Exactly solvable pieces for the spin-1/2 Heisenberg model on the simplex-decorated martini lattice, J = (1/4, 1/2, 1, 1, 1/2)

Spins 1/2 sit on the infinite martini lattice with every site replaced by a fully connected group of sites, one for each of its bonds. Its 2D cell has twelve sites (A1 to A3, B1 to B6, C1 to C3), and C2(0,−1) is C2 shifted by (0,−1) cells. Each cell's 18 bonds form five symmetry classes:
class 1, J₁ = 1/4: A1–B1, A1–B3, A2–B2, A2–B4, A3–B5, A3–B6 (making three-site paths)
class 2, J₂ = 1/2: B1–B3, B2–B4, B5–B6 (making dimers)
class 3, J₃ = 1: C1–C2, C1–C3, C2–C3 (making triangles)
class 4, J₄ = 1: B1–B2, B3–B5, B4–B6 (making dimers)
class 5, J₅ = 1/2: A1–C2(0,−1), A2–C1, A3–C3(−1,0) (making dimers)
H = Σ J Sᵢ·Sⱼ counts each bond once, with ħ = 1. Bound the ground-state energy per site, e.

Decimal bounds are rounded outwards (lower ones down, upper ones up). Gaps and percentages come from the printed numbers.

Let cₖ be the mean of ⟨S·S⟩ over class k. The classes have 1/2, 1/4, 1/4, 1/4 and 1/4 bonds per site, so e = (1/8)c₁ + (1/8)c₂ + (1/4)c₃ + (1/4)c₄ + (1/8)c₅. An operator inequality on a small piece, averaged over its symmetry copies, constrains c₁, c₂, c₃, c₄ and c₅ in any state. Minimizing e under such constraints gives a lower bound. A piece's sites are numbered as listed, and a sum of spins shares its letter with its quantum number.

Single bonds allow −3/4 ≤ c₁, c₂, c₃, c₄, c₅ ≤ 1/4, so e ≥ −21/32, with the optimum c = (−3/4, −3/4, −3/4, −3/4, −3/4).

Stars.
(a) On the two-arm star {B1, A1, B2}, K = S₂+S₃ and T = S₁+K give S₁·K = (1/2)T(T+1) − (1/2)K(K+1) − 3/8, with minimum −1 at (K, T) = (1, 1/2) (next 0 at (0, 1/2), then 1/2 at (1, 3/2)). Its bonds 1–2 (class 1) and 1–3 (class 4) give c₁ + c₄ ≥ −1, which the last optimum's −3/2 violates.
(b) The two-arm star {B1, B2, B3} has the levels of (a). Its bonds 1–3 (class 2) and 1–2 (class 4) give c₂ + c₄ ≥ −1, which the last optimum's −3/2 violates.
(c) On the three-arm star {C1, A2, C2, C3}, K = S₂+S₃+S₄ and T = S₁+K give S₁·K = (1/2)T(T+1) − (1/2)K(K+1) − 3/8, with minimum −5/4 at (K, T) = (3/2, 1) (next −3/4 at (1/2, 0), then 1/4 at (1/2, 1)). Its bonds 1–3, 1–4 (class 3) and 1–2 (class 5) give 2c₃ + c₅ ≥ −5/4, which the last optimum's −9/4 violates.
By (a), (b) and (c), e = (1/8)(c₁ + c₄) + (1/8)(c₂ + c₄) + (1/8)(2c₃ + c₅) ≥ −1/8 − 1/8 − 5/32 = −13/32, now at c = (−1/4, −1/4, −1/4, −3/4, −3/4).

Simplices gain nothing, as c = (−1/4, −1/4, −1/4, −3/4, −3/4) still satisfies both inequalities kept for these pieces: 2c₁ + c₂ ≥ −3/4, from equal weights on the triangle {A1, B1, B3}; and 3c₃ ≥ −3/4, from equal weights on the triangle {C1, C2, C3}.

Pieces with weighted inner bonds.
(d) On the tailed triangle {B1, B2, A1, B3}, K = S₃+S₄, L = S₂+K and T = S₁+L give 2S₁·L + S₃·S₄ = T(T+1) − L(L+1) + (1/2)K(K+1) − 3/2, with minimum −9/4 at (K, L, T) = (0, 1/2, 0) and (1, 3/2, 1) (next −5/4 at (1, 1/2, 0)). Its bonds 1–3, 3–4 (class 1), 1–4 (class 2) and 1–2 (class 4), counted with their weights, give 3c₁ + 2c₂ + 2c₄ ≥ −9/4, which the last optimum's −11/4 violates.
(e) The tailed triangle {C1, A2, C2, C3} has the levels of (d). Its bonds 1–3, 1–4, 3–4 (class 3) and 1–2 (class 5), counted with their weights, give 5c₃ + 2c₅ ≥ −9/4, which the last optimum's −11/4 violates.
By c₄ ≥ −3/4, c₅ ≥ −3/4, (b), (d) and (e), e = (1/8)c₄ + (1/40)c₅ + (1/24)(c₂ + c₄) + (1/24)(3c₁ + 2c₂ + 2c₄) + (1/20)(5c₃ + 2c₅) ≥ −3/32 − 3/160 − 1/24 − 3/32 − 9/80 = −173/480, now at c = (−1/12, −1/4, −3/20, −3/4, −3/4).

Trial states give upper bounds.
Point the spins in a plane, with A1 at 0°, A2 at 345°, A3 at 165°, B1 at 255°, B2 at 75°, B3 at 90°, B4 at 240°, B5 at 270°, B6 at 60°, C1 at 165°, C2 at 285°, C3 at 45°, and turn them by 60° and 105° per cell along the two axes. Then c₁ = (1/12)cos 90° + (1/6)cos 105°, c₂ = (1/12)cos 150° + (1/6)cos 165°, c₃ = (1/4)cos 120°, c₄ = (1/4)cos 180° and c₅ = (1/4)cos 180°, so e ≤ −0.1595.
Put A3, B2, B3, B6, C1 and C2 down and A1, A2, B1, B4, B5 and C3 up in every cell. Then 3 of 6, 3 of 3, 2 of 3, 3 of 3 and 3 of 3 bonds are antiparallel, so c = (0, −1/4, −1/12, −1/4, −1/4) and e ≤ −7/48 < −0.1458.
On each antiparallel bond of class 3, 4 or 5, with i up and j down, now apply exp(−2iθ SˣᵢSʸⱼ), and write s = sin θ, u = cos θ. These gates commute, and a partner of spin S shortens a site's mean spin by u^(2S). Summing 2S over a site's partners gives m = 1 (A1, A2, A3, B1, B2, B3, B4, B5, B6), 2 (C1, C2) and 3 (C3). With g = uᵐ⁻¹, a gated bond's ⟨S·S⟩ is multiplied by gᵢgⱼ + s(gᵢ + gⱼ), and any other's by u^(2S) for each partner that its ends don't share:
  c₁ = 0
  c₂ = −(1/4)u²
  c₃ = (1/12)u² − (1/6)u³ − (1/6)su − (1/6)su²
  c₄ = −1/4 − (1/2)s
  c₅ = −(1/6)u − (1/12)u² − (1/4)s − (1/6)su − (1/12)su²
At s = 0.74, c ≈ (0, −0.11310, −0.15177, −0.62, −0.44565) and e ≤ −0.2627.
Or isolate the bond {A2, C1} and the bonds {B1, B2}, {B3, B5}, {B4, B6} and {C2, C3}, repeated in every cell, and leave the other two spins unpolarized. Rotation-averaged ground states make all other bonds vanish. So e ≤ (−3/8 − 4 × 3/4)/12 = −9/32 = −0.28125.

Each row keeps the pieces above it, except in the last column. Gaps run from the exact fractions above to the −9/32 of the product of pieces, relative to its magnitude.
pieces added | inequalities kept for these pieces (the strongest for each left side) | e ≥ | gap | e ≥ from these and single bonds
single bonds | 10 | −0.6563 | 133% | −0.6563
stars | 10 | −0.4063 | 44% | −0.4063
simplices | 2 | −0.4063 | 44% | −0.4375
pieces with weighted inner bonds | 9 | −0.3605 | 28% | −0.3699
The last column also rests on:
  −4c₁ + c₂ ≥ −3/4, from weights 1 (2–3) and −2 (1–2, 1–3) on the triangle {A1, B1, B3}
  for simplices, e = (1/16)c₂ + (1/4)c₄ + (1/8)c₅ + (1/16)(2c₁ + c₂) + (1/12)(3c₃) ≥ −3/64 − 3/16 − 3/32 − 3/64 − 1/16 = −7/16
  for pieces with weighted inner bonds, e = (3/22)c₄ + (1/40)c₅ + (1/88)(−4c₁ + c₂) + (5/88)(3c₁ + 2c₂ + 2c₄) + (1/20)(5c₃ + 2c₅) ≥ −9/88 − 3/160 − 3/352 − 45/352 − 9/80 = −651/1760
Of the inequalities kept in all rows together, 13 aren't printed above, as no bound in the table needs them.

So −0.3605 ≤ e ≤ −0.2812. The product of pieces, with c = (0, 0, −1/4, −3/4, −1/4), leaves slack 0 in c₄ ≥ −3/4, 1/2 in c₅ ≥ −3/4, 1/4 in (b), 3/4 in (d) and 1/2 in (e). Multiplied by 1/8, 1/40, 1/24, 1/24 and 1/20, that is 0%, 16%, 13%, 39% and 32% of the gap of 19/240. With e ≤ −9/32, single bonds and the lettered inequalities force c₁ ≥ −0.617; −0.550 ≤ c₃ ≤ 0.167; c₄ ≤ −0.150.

Varying J₅ alone also uses:
  3c₃ ≥ −3/4, as above
The bound is then a broken line:
J₅ | optimal c | e ≥
0 to 2/5 | (−1/12, −1/4, −1/4, −3/4, −1/2) | −7/24 − (1/8)J₅
2/5 to 2 | (−1/12, −1/4, −3/20, −3/4, −3/4) | −4/15 − (3/16)J₅